The best shape of cluster for the depleted Kondo model on the square lattice of columnar dimers at n = 1

Spin-½ electrons move on an infinite two-dimensional lattice with sites A, B, C and D in each cell. Each site i of kind B or C also has a localized spin ½, labelled i′. Each cell's bonds, with the far end's cell offset in brackets, are of three types:
  α (dimers): A–B, C–D, with t = 1
  β (between dimers): A–C, B–D, C–A(0,1), D–B(0,1), with t = 0.3
  γ (between dimers): B–A(1,0), D–C(1,0), with t = 0.3
Each site has four bonds.

  H = −Σ_bonds t T_ij + Σ_sites J_K S_i·S_i′,

with T_ij = Σ_σ (c†_iσ c_jσ + h.c.) and S_i the spin at i. Here J_K = 0 on A and D; J_K = 2 on B and C. There is n = 1 electron per site, and e is the ground-state energy per site.

Which of these clusters of four sites gives the highest lower bound on e? Sites are named by position, so B10 is site B of cell (1,0).
  (a) B00 D00 A10 B10
  (b) A01 B01 C10 A11
  (c) A00 C00 D00 C10
  (d) A00 B00 C00 A10
  (e) A00 B00 D00 C10
  (f) B00 C00 D00 A10
  (g) A00 B00 D00 A10
  (h) B00 C00 D00 C10

Bounds are rounded outwards (lower ones down, upper ones up). Gaps come from the printed numbers.

Averaging a ground state over the lattice's symmetries keeps its energy and gives equivalent terms equal means. The equivalent sites are A ~ D and B ~ C. So if a cluster operator h has the same total coefficient, for each type of term, as one cell of H, then 4e = ⟨h⟩, which is at least the lowest level λ of h over all sectors of particle number and Sᶻ. Particle–hole symmetry makes a chemical potential unnecessary. A cluster's means refer to the lowest state of h, or to a mixture if there are several. A cell has two α bonds, four β bonds and two γ bonds, so with the sites numbered as listed, equal weights are:
cluster | bonds | shape | weight of a bond (α, β, γ) | of a site (A, B)
(a) | α 34, β 12, γ 13 | path | 2, 4, 2 | 1, 1
(b) | α 12, β 34, γ 24 | path | 2, 4, 2 | 1, 1
(c) | α 23, β 12, γ 34 | path | 2, 4, 2 | 1, 1
(d) | α 12, β 13, γ 24 | path | 2, 4, 2 | 1, 1
(e) | α 12, β 23, γ 34 | path | 2, 4, 2 | 1, 1
(f) | α 23, β 13, γ 14 | path | 2, 4, 2 | 1, 1
(g) | α 12, β 23, γ 24 | star | 2, 4, 2 | 2/3, 2
(h) | α 23, β 13, γ 34 | star | 2, 4, 2 | 2, 2/3

Upper bounds come from trial states. Uncorrelated sites, filled at random so as to minimize just the on-site terms, have energy −0.75. A Fermi sea among frozen local spins (a net spin of 0.25 per site) gives e ≤ −1.0628. Separate strips holding 3/4 of the bonds, in matrix-product states of bond dimension 120, give e ≤ −1.1902. A gap is the distance from a lower bound to −1.1902, relative to the energy −0.75 + 1.1902 = 0.4402 gained over the uncorrelated sites.

N lists the particle numbers in one optimal mixture, with uncertified probabilities.
cluster | equal weights | optimized weights | gap | N | seconds
(a) | −1.7180 | −1.7115 | 118% | 4 | <0.1
(b) | −1.7201 | −1.7089 | 118% | 4 | <0.1
(c) | −1.6015 | −1.4634 | 62% | 4 | <0.1
(d) | −1.5709 | −1.5243 | 76% | 4 | <0.1
(e) | −1.6227 | −1.5293 | 77% | 4 | <0.1
(f) | −1.5923 | −1.5727 | 87% | 4 | <0.1
(g) | −1.3234 | −1.3234 | 30% | 2 (0.066), 3 (0.267), 4 (0.333), 5 (0.267), 6 (0.067) | <0.1
(h) | −1.6659 | −1.5589 | 84% | 4 | 0.1

Cluster (g) is best either way. Reweighting helps (c) most, by 0.1381.

The weights of (a) round to
  h = −2 T_34 − 1.2 T_12 − 0.6 T_13 + 1.58 S_1·S_1′ + 2.42 S_4·S_4′.
With 0, 1, 2, … electrons the lowest levels are about 0.00, −3.15, −5.20, −6.27, −6.846, −6.27, −5.20, −3.15, 0.00. The proved minimum gives e ≥ −6.8459/4 ≥ −1.7115.

The weights of (c) round to
  h = −2 T_23 − 1.2 T_12 − 0.6 T_34 + 3.45 S_2·S_2′ + 0.55 S_4·S_4′.
The levels are about 0.00, −3.98, −5.23, −5.74, −5.854, −5.74, −5.23, −3.98, 0.00. The proved minimum gives e ≥ −5.8536/4 = −1.4634.

For (g) the weights round to
  h = −2 T_12 − 1.2 T_23 − 0.6 T_24 + 4 S_2·S_2′.
The levels are about 0.00, −4.34, −5.294, −5.294, −5.294, −5.294, −5.294, −4.34, 0.00. The proved minimum gives e ≥ −5.2936/4 = −1.3234.

The gap 0.1332 of (g) splits among the terms of H by the difference of their uncertified means:
term | coefficient per site | mean in the bound | in the best trial state | part of the gap
T_ij on α bonds | −0.5 | 1.436 | 1.476 | −0.020
T_ij on β bonds | −0.3 | 0.862 | 0.090 | 0.232
T_ij on γ bonds | −0.15 | 0.431 | 0.326 | 0.016
S_i·S_i′ on B and C | 1 | −0.282 | −0.377 | −0.095

Two shapes can share H, each adding its own λ. Pairing (g) with (a), (b), (c), (d), (e), (f) or (h) gains nothing at this precision.

Result: −1.3234 ≤ e ≤ −1.1902, a gap of 30%. The lower bound comes from cluster (g), as worked above. The best mean-field energy found, −1.0628, is too high by 0.1274 to 0.2606.

With J_K tripled, the optimized bounds become (a) −2.5985, (b) −2.5890, (c) −2.5088, (d) −2.5733, (e) −2.5133, (f) −2.5861, (g) −2.4242 and (h) −2.6581, so the lead is unchanged.